Order of two Bloch levels at Γ in a rhombohedral lattice with space group R32

A particle in the infinite continuum has H = −∇² + V, with

V = −0.5 C₁ + 0.4 C₂
C₁ = cos(x + z) + cos(y − z) + cos(x − y − z)
C₂ = [sin(2x − y) − sin(x − 2y) − sin(x + y)] cos 3z

The coordinates are the phases bᵢ·r of the conventional cell's reciprocal basis, so ∇² = ∂x² + ∂x∂y + ∂y² + 0.25∂z², with energies in units of ħ²b₁²/2m. Reciprocal vectors G = (h, j, l) have integer entries with j + l − h divisible by 3, and |G|² = h² + hj + j² + 0.25l².

At Bloch vector k = (0, 0, 0), sector A is odd under (x, y, z) → (−x, −x + y, −z) and (y, x, −z). Sector B is even under (−x, −x + y, −z) and (−x + y, −x, z). Bound their lowest levels, E_A and E_B, and Δ = E_B − E_A.

Bounds are rounded outwards (lower ones down, upper ones up). Percentages, and bounds on Δ for this V, come from the printed numbers.

Term by term V ≥ −(0.5×3 + 0.4×3) = −2.7, and subdividing the cell proves V ≥ v = −1.51.

Sector A has symmetrized waves of kinetic energy 1.25, 2, 2.25, …, of which ten are needed.

function | kinetic energy t | mean square
f₁ = sin(x + z) − sin(y − z) − sin(x − y − z) | 1.25 | 3/2
f₂ = sin(x − 2z) − sin(y + 2z) − sin(x − y + 2z) | 2 | 3/2
f₃ = sin 3z | 2.25 | 1/2
f₄ = sin(2x − z) − sin(2y + z) − sin(2x − 2y + z) | 4.25 | 3/2
f₅ = sin(2x + 2z) − sin(2y − 2z) − sin(2x − 2y − 2z) | 5 | 3/2
f₆ = [cos(2x − y) + cos(x − 2y) + cos(x + y)] sin 3z | 5.25 | 3/4
f₇ = cos(3x − 2y − z) − cos(3x − y + z) − cos(2x − 3y − z) + cos(2x + y + z) + cos(x − 3y + z) − cos(x + 2y − z) | 7.25 | 3
f₈ = cos(3x − 2y + 2z) − cos(3x − y − 2z) − cos(2x − 3y + 2z) + cos(2x + y − 2z) + cos(x − 3y − 2z) − cos(x + 2y + 2z) | 8 | 3
f₉ = cos(3x − 2y − 4z) − cos(3x − y + 4z) − cos(2x − 3y − 4z) + cos(2x + y + 4z) + cos(x − 3y + 4z) − cos(x + 2y − 4z) | 11 | 3
f₁₀ = cos(3x − 2y + 5z) − cos(3x − y − 5z) − cos(2x − 3y + 5z) + cos(2x + y − 5z) + cos(x − 3y − 5z) − cos(x + 2y + 5z) | 13.25 | 3

C₁f₁ = −f₂ + (1/2) f₅
C₂f₁ = (1/4) f₈ + (1/4) f₉
Vf₁ = 0.5 f₂ − 0.25 f₅ + 0.1 f₈ + 0.1 f₉
C₁f₂ = −f₁ − (3/2) f₃ + (1/2) f₄ − f₆
C₂f₂ = (1/4) f₇ + (1/4) f₁₀
Vf₂ = 0.5 f₁ + 0.75 f₃ − 0.25 f₄ + 0.5 f₆ + 0.1 f₇ + 0.1 f₁₀

So f₁ has energy θ = 1.25, and squared couplings (after normalization) w₂ = 0.5² = 0.25, w₅ = 0.25² = 0.0625, w₈ = 0.1²×2 = 0.02 and w₉ = 0.1²×2 = 0.02. Orthogonal to f₁ and f₂, H ≥ t + v ≥ 2.25 − 1.51 = 0.74. So E = 0.55 is a lower bound if the Schur complement of H − E on f₁ and f₂ is nonnegative. Each other function lowers that by at most the product of its couplings over t + v − E, which leaves 3/2 × [[a, b], [b, c]], with
a = 0.7 − 0.0625/2.94 − 0.02/5.94 − 0.02/8.94 ≥ 0.673
c = 1.45 − 0.1875/0.19 − 0.0625/2.19 − 0.125/3.19 − 0.02/5.19 − 0.02/11.19 ≥ 0.389
b = 0.5
As a > 0 and ac ≥ b², E_A ≥ 0.55. From above, f₁ + u f₂ has energy (1.25 + u + 2 u²)/(1 + u²), and u = −0.5 gives E_A ≤ 1.00.

Sector B starts at t = 0, 1.25, 2, …, of which eight are needed.

function | t | mean square
g₁ = 1 | 0 | 1
g₂ = cos(x + z) + cos(y − z) + cos(x − y − z) | 1.25 | 3/2
g₃ = cos(x − 2z) + cos(y + 2z) + cos(x − y + 2z) | 2 | 3/2
g₄ = cos(2x − y) + cos(x − 2y) + cos(x + y) | 3 | 3/2
g₅ = cos(2x + 2z) + cos(2y − 2z) + cos(2x − 2y − 2z) | 5 | 3/2
g₆ = [sin(2x − y) − sin(x − 2y) − sin(x + y)] cos 3z | 5.25 | 3/4
g₇ = sin(3x − 2y + 2z) + sin(3x − y − 2z) − sin(2x − 3y + 2z) − sin(2x + y − 2z) − sin(x − 3y − 2z) − sin(x + 2y + 2z) | 8 | 3
g₈ = sin(3x − 2y − 4z) + sin(3x − y + 4z) − sin(2x − 3y − 4z) − sin(2x + y + 4z) − sin(x − 3y + 4z) − sin(x + 2y − 4z) | 11 | 3

C₁g₁ = g₂
C₂g₁ = g₆
Vg₁ = −0.5 g₂ + 0.4 g₆
C₁g₂ = (3/2) g₁ + g₃ + g₄ + (1/2) g₅
C₂g₂ = (1/4) g₇ + (1/4) g₈
Vg₂ = −0.75 g₁ − 0.5 g₃ − 0.5 g₄ − 0.25 g₅ + 0.1 g₇ + 0.1 g₈

Here θ = 0, and w₂ = 0.5²×(3/2) = 0.375 and w₆ = 0.4²×(3/4) = 0.12. Keeping g₁ and g₂, with E = −0.355 below 2 − 1.51:
a = 0.355 − 0.12/4.095 ≥ 0.3256
c = 2.4075 − 0.375/0.845 − 0.375/1.845 − 0.09375/3.845 − 0.03/6.845 − 0.03/9.845 ≥ 1.7286
b = −0.75
As a > 0 and ac ≥ b², E_B ≥ −0.355. From above, g₁ + u g₂ has energy (−1.5 u + 1.875 u²)/(1 + 1.5 u²), and u = 0.33 gives E_B ≤ −0.249.

So far −1.355 ≤ Δ ≤ −0.799, which already puts B lower. Now let P project on a sector's n functions of least kinetic energy, listed above or not. Ritz's upper bound ignores the rest. Schur's lower bound keeps the couplings to them, but lowers V to −1.51 among them. Aronszajn's lowers W = V + 1.51 ≥ 0 to WP(PWP)⁻¹PW, and also bounds the second level, which Temple's inequality needs.

sector | n | Ritz (upper) | Schur | Aronszajn | Temple | (upper − best lower)/splitting | time
A | 1 | 1.25 | 0.23 | 0.37 | no bound | 71% | 4 ms
A | 3 | 0.968 | 0.922 | 0.925 | 0.801 | 3.5% | 5 ms
A | 8 | 0.9415 | 0.9360 | 0.9360 | 0.8996 | 0.44% | 4 ms
A | 19 | 0.93742 | 0.93686 | 0.93686 | 0.93081 | 0.045% | 5 ms
A | 46 | 0.9369210 | 0.9369179 | 0.9369179 | 0.9368559 | 0.00025% | 9 ms
B | 1 | 0.00 | −0.77 | −0.63 | −1.02 | 51% | 4 ms
B | 3 | −0.266 | −0.321 | −0.314 | −0.431 | 3.9% | 4 ms
B | 7 | −0.280 | −0.307 | −0.306 | −0.361 | 2.1% | 5 ms
B | 17 | −0.29925 | −0.29988 | −0.29986 | −0.30367 | 0.049% | 5 ms
B | 39 | −0.2997842 | −0.2997942 | −0.2997942 | −0.2999126 | 0.00081% | 8 ms

Hence −1.2367152 ≤ Δ ≤ −1.2367021, and B is lower. Among all the levels at this k (uncertified), E_A is band 2 and E_B is band 1.

First-order perturbation theory gives Δ = −1.25. Second order gives 1.25 − 0.25/0.75 − 0.0625/3.75 − 0.02/6.75 − 0.02/9.75 ≈ 0.895 for A, which is provably too low, by about 3.4% of |Δ|. For B it gives 0 − 0.375/1.25 − 0.12/5.25 ≈ −0.323, which is provably too low, by about 1.9% of |Δ|.

With λV in place of V, the two unrounded second-order sums predict Δ ≈ −1.25 + 0.03216 λ².

λ | predicted | certified Δ
−1 | −1.22 | [−1.24, −1.23]
0.25 | −1.25 | [−1.25, −1.24]
0.5 | −1.24 | [−1.25, −1.24]
1 | −1.22 | [−1.24, −1.23]
2 | −1.12 | [−1.29, −1.28]
4 | −0.735 | [−1.58, −1.57]